Three qubits on a chain with Heisenberg exchange, and one mode with tilted coupling

With Pauli matrices X, Y, Z and an untruncated oscillator a, in units of a's quantum,
H = 0.5(Z₁ + Z₂) + Z₃ + 0.25(X₁X₂ + Y₁Y₂ + Z₁Z₂ + X₂X₃ + Y₂Y₃ + Z₂Z₃) + a†a + (0.5(X₁ − X₃) + 0.25(Z₁ − Z₃))(a + a†).
Bound the ground energy E from below, by sums of squares and by constraints on the ground state's moments.

Bounds are rounded outwards (lower ones down, upper ones up). Gaps and percentages come from the printed numbers.

H is real. A Ritz state with up to 12 quanta gives E ≤ −2.27678870, which is S ≈ 0.370 below the uncoupled level at −1.907. Dropping the square A†A with A = 0.5(X₁ − X₃) + 0.25(Z₁ − Z₃) + a leaves −0.625 + 0.5(Z₁ + Z₂) + Z₃ + 0.25(X₁X₂ + Y₁Y₂ + Z₁Z₂ + X₁Z₃ + Z₁X₃ + X₂X₃ + Y₂Y₃ + Z₂Z₃) + 0.5X₁X₃ + 0.125Z₁Z₃, so E ≥ −2.5544, a gap of 0.75 S.

Any other squares A†A may be dropped too, if what remains acts on the qubits alone. Letting A combine a, a† and qubit operators of the same symmetry gives −2.2987, closing 92% of that gap. Further terms in A, the best pair first, with the runners-up in brackets:
Z₂a and Z₂a†: −2.2787, 99% closed (in their place, the pair with X₃a would reach about −2.2805 and that with X₁Z₂X₃a −2.2828).
iY₁X₂a and iY₁X₂a†: −2.27723, 99.8% closed (in their place, the pair with Y₁Y₂a would reach about −2.27723 and that with Z₁X₂a −2.27733).

Allowing every A that is linear in the oscillator is the same as minimizing ⟨H⟩ over moments of degree 2 with all ⟨A†A⟩ ≥ 0, and gives −2.27678872. An eigenstate also has ⟨[H, O]⟩ = 0.
A ground state has ⟨O†[H, O]⟩ ≥ 0 as well, since O cannot lower its energy. One case limits the fourth moment:
O = a²: ⟨X₁a†²a − X₃a†²a + 0.5(Z₁a†²a − Z₃a†²a) + 2a†²a²⟩ ≤ 0.

In the table O runs over the products whose commutator fits the degree, and ⟨Oᵢ†[H, Oⱼ]⟩ is a positive matrix. A row keeps the bound from a subset of its constraints if that came out higher.
constraints | moments | lower bound | gap/S | time
degree 2: squares | 199 | −2.27678872 | 5.4e-8 | 30 ms
and [H, O] | 199 | −2.27678871* | 2.7e-8 | 40 ms
and O†[H, O] | 199 | −2.27678871* | 2.7e-8 | 0.3 s
degree 4: squares alone | 491 | −2.27678872 | 5.4e-8 | 0.2 s
and O†[H, O] for O = a² | 491 | −2.27678872 | 5.4e-8 | 0.3 s
and [H, O] | 491 | −2.27678871 | 2.7e-8 | 0.5 s
and O†[H, O] | 491 | −2.27678871* | 2.7e-8 | 8 s
*Proved, but the solver was too inaccurate to tell whether these constraints give more.
Squares of degree 4 alone gain nothing, as their quartic terms cannot cancel. The solver's residuals are bounded with the ground state's ‖aᵏψ‖ ≤ 1.5ᵏ, which follows from taking those powers for O. Maximizing ⟨H⟩ under the last row's constraints gives E ≤ −2.276741 with no trial state.

With ⟨H⟩ held below the Ritz bound, the sixth row encloses these moments of the equal mixture of ground states:
moment | first row's optimum (uncertified) | proved
⟨Z₁⟩ | 0.074 | [0.0740, 0.0741]
⟨Z₂⟩ | −0.525 | [−0.5251, −0.5250]
⟨Z₃⟩ | −0.863 | [−0.8635, −0.8634]
⟨X₁X₂⟩ | −0.693 | [−0.6926, −0.6925]
⟨Y₁Y₂⟩ | −0.513 | [−0.5133, −0.5132]
⟨Z₁Z₂⟩ | −0.500 | [−0.4996, −0.4995]
⟨X₂X₃⟩ | 0.154 | [0.1541, 0.1542]
⟨Y₂Y₃⟩ | −0.066 | [−0.0657, −0.0656]
⟨Z₂Z₃⟩ | 0.425 | [0.4250, 0.4251]